Ising network of seven spins with a uniform cavity mode

With Pauli matrices X, Y, Z, and no cut-off on the quanta, whose energy is the unit,
H = h + a†a + gV(a + a†), g = 0.2,
h = X₁ + X₂ + X₃ + X₄ + X₅ + X₆ + X₇ − 0.5(Z₁Z₂ + Z₂Z₃ + Z₂Z₆ + Z₂Z₇ + Z₃Z₄ + Z₄Z₅ + Z₅Z₆ + Z₅Z₇),
V = Z₁ + Z₂ + Z₃ + Z₄ + Z₅ + Z₆ + Z₇.
Enclose the lowest energy E.

Bounds are rounded outwards (lower ones down, upper ones up). Gaps come from the printed numbers.

h has the lowest level −7.558. With |A|² = A†A, dropping |a + gV|² leaves h − 0.04V² ≥ −8.418, where
V² = 7 + 2(Z₁Z₂ + Z₁Z₃ + Z₁Z₄ + Z₁Z₅ + Z₁Z₆ + Z₁Z₇ + Z₂Z₃ + Z₂Z₄ + Z₂Z₅ + Z₂Z₆ + Z₂Z₇ + Z₃Z₄ + Z₃Z₅ + Z₃Z₆ + Z₃Z₇ + Z₄Z₅ + Z₄Z₆ + Z₄Z₇ + Z₅Z₆ + Z₅Z₇ + Z₆Z₇).
The bound ignores the commutators
C = [h, V] = −2i(Y₁ + Y₂ + Y₃ + Y₄ + Y₅ + Y₆ + Y₇),
D = [V, C] = −4(X₁ + X₂ + X₃ + X₄ + X₅ + X₆ + X₇),
C†C = 28 + 8(Y₁Y₂ + Y₁Y₃ + Y₁Y₄ + Y₁Y₅ + Y₁Y₆ + Y₁Y₇ + Y₂Y₃ + Y₂Y₄ + Y₂Y₅ + Y₂Y₆ + Y₂Y₇ + Y₃Y₄ + Y₃Y₅ + Y₃Y₆ + Y₃Y₇ + Y₄Y₅ + Y₄Y₆ + Y₄Y₇ + Y₅Y₆ + Y₅Y₇ + Y₆Y₇).

Eigenstates have ⟨[H, Va]⟩ = ⟨(C − V)a − gV²⟩ = 0. Adding cg times this and its adjoint turns the square into |a + g(1 − c)V − gcC|², and leaves h − g²[(1 + c²)V² − c(1 − c)D + c²C†C]. Its lowest level, a lower bound on E for any c, is at least −8.383 at c = 0.05, −8.360 at 0.1, −8.350 at 0.15, −8.352 at 0.2 and −8.368 at 0.25 (near the best of eleven values tried, 70 ms in all). For c = 0.15 the operator is
h − 0.0409V² + 0.0051D − 0.0009C†C = −0.3115 + 0.9796(X₁ + X₂ + X₃ + X₄ + X₅ + X₆ + X₇) − 0.0072(Y₁Y₂ + Y₁Y₃ + Y₁Y₄ + Y₁Y₅ + Y₁Y₆ + Y₁Y₇ + Y₂Y₃ + Y₂Y₄ + Y₂Y₅ + Y₂Y₆ + Y₂Y₇ + Y₃Y₄ + Y₃Y₅ + Y₃Y₆ + Y₃Y₇ + Y₄Y₅ + Y₄Y₆ + Y₄Y₇ + Y₅Y₆ + Y₅Y₇ + Y₆Y₇) − 0.5818(Z₁Z₂ + Z₂Z₃ + Z₂Z₆ + Z₂Z₇ + Z₃Z₄ + Z₄Z₅ + Z₅Z₆ + Z₅Z₇) − 0.0818(Z₁Z₃ + Z₁Z₄ + Z₁Z₅ + Z₁Z₆ + Z₁Z₇ + Z₂Z₄ + Z₂Z₅ + Z₃Z₅ + Z₃Z₆ + Z₃Z₇ + Z₄Z₆ + Z₄Z₇ + Z₆Z₇).

The adiabatic bound works with the coordinate q = (a + a†)/2 instead. The zero-point energy of an oscillator of frequency κ gives a†a ≥ (1 − κ²)q² − (1 − κ)/2, and what is left can be minimized at each q. The lowest level of h + 0.4qV is concave in q, so it lies above its chords, and its slope is at most 2.8 in size. At q = 0, ±0.2, …, ±1.6 it is at least −7.558, −7.682, −7.965, −8.318, −8.709, −9.125, −9.56, −10.009, −10.469. With κ = 0.2 the worst piece is −6.95 − 2.175q + 0.96q² − 0.4, at q ≈ 1.133, so E ≥ −8.582. A finer and wider grid gives −8.580 at κ = 0.2, and a coherent state at q = 1.1 gives E ≤ −8.129.

Ritz gives −7.903 with 1 quantum, −8.069 with 2, −8.190 with 4 and −8.210838 with 8. From below, E ≥ x if every 128×128 pivot Fₙ = h + n − x − (n + 1)g²VFₙ₊₁⁻¹V is positive, where a completed square shows Fₙ ≥ n/2 for large n. With that and Ritz at 21 quanta, E is in [−8.2109024, −8.2109023] (0.6 s). Relative to the shift from h's level (≈ 0.653) the gaps are 32% (square), 21% (commutator) and 57% (adiabatic).

uncertified means | h | V² | D | C†C
lowest level at c = 0 | −7.33 | 27.31 | 20.61 | 10.65
at c = 0.15 | −7.28 | 28.45 | 20.02 | 11.37
Ritz state, with ⟨a†a⟩ ≈ 0.95 | −7.08 | 29.94 | 18.69 | 20.47

As g varies, with the lower bounds on the left:
g | square | commutator (c) | adiabatic (κ) | E | coherent state
0.05 | −7.599 | −7.592 (0.25) | −7.613 (0.9) | [−7.582, −7.581] | −7.557
0.1 | −7.732 | −7.705 (0.25) | −7.779 (0.65) | [−7.663, −7.662] | −7.557
0.15 | −7.986 | −7.933 (0.2) | −8.082 (0.35) | [−7.839, −7.838] | −7.690
0.2 | −8.418 | −8.350 (0.15) | −8.580 (0.2) | [−8.211, −8.210] | −8.129
0.3 | −10.095 | −10.035 (0.1) | −10.394 (0.05) | [−9.936, −9.935] | −9.909
0.4 | −13.018 | −12.974 (0.05) | −13.384 (0.05) | [−12.906, −12.905] | −12.889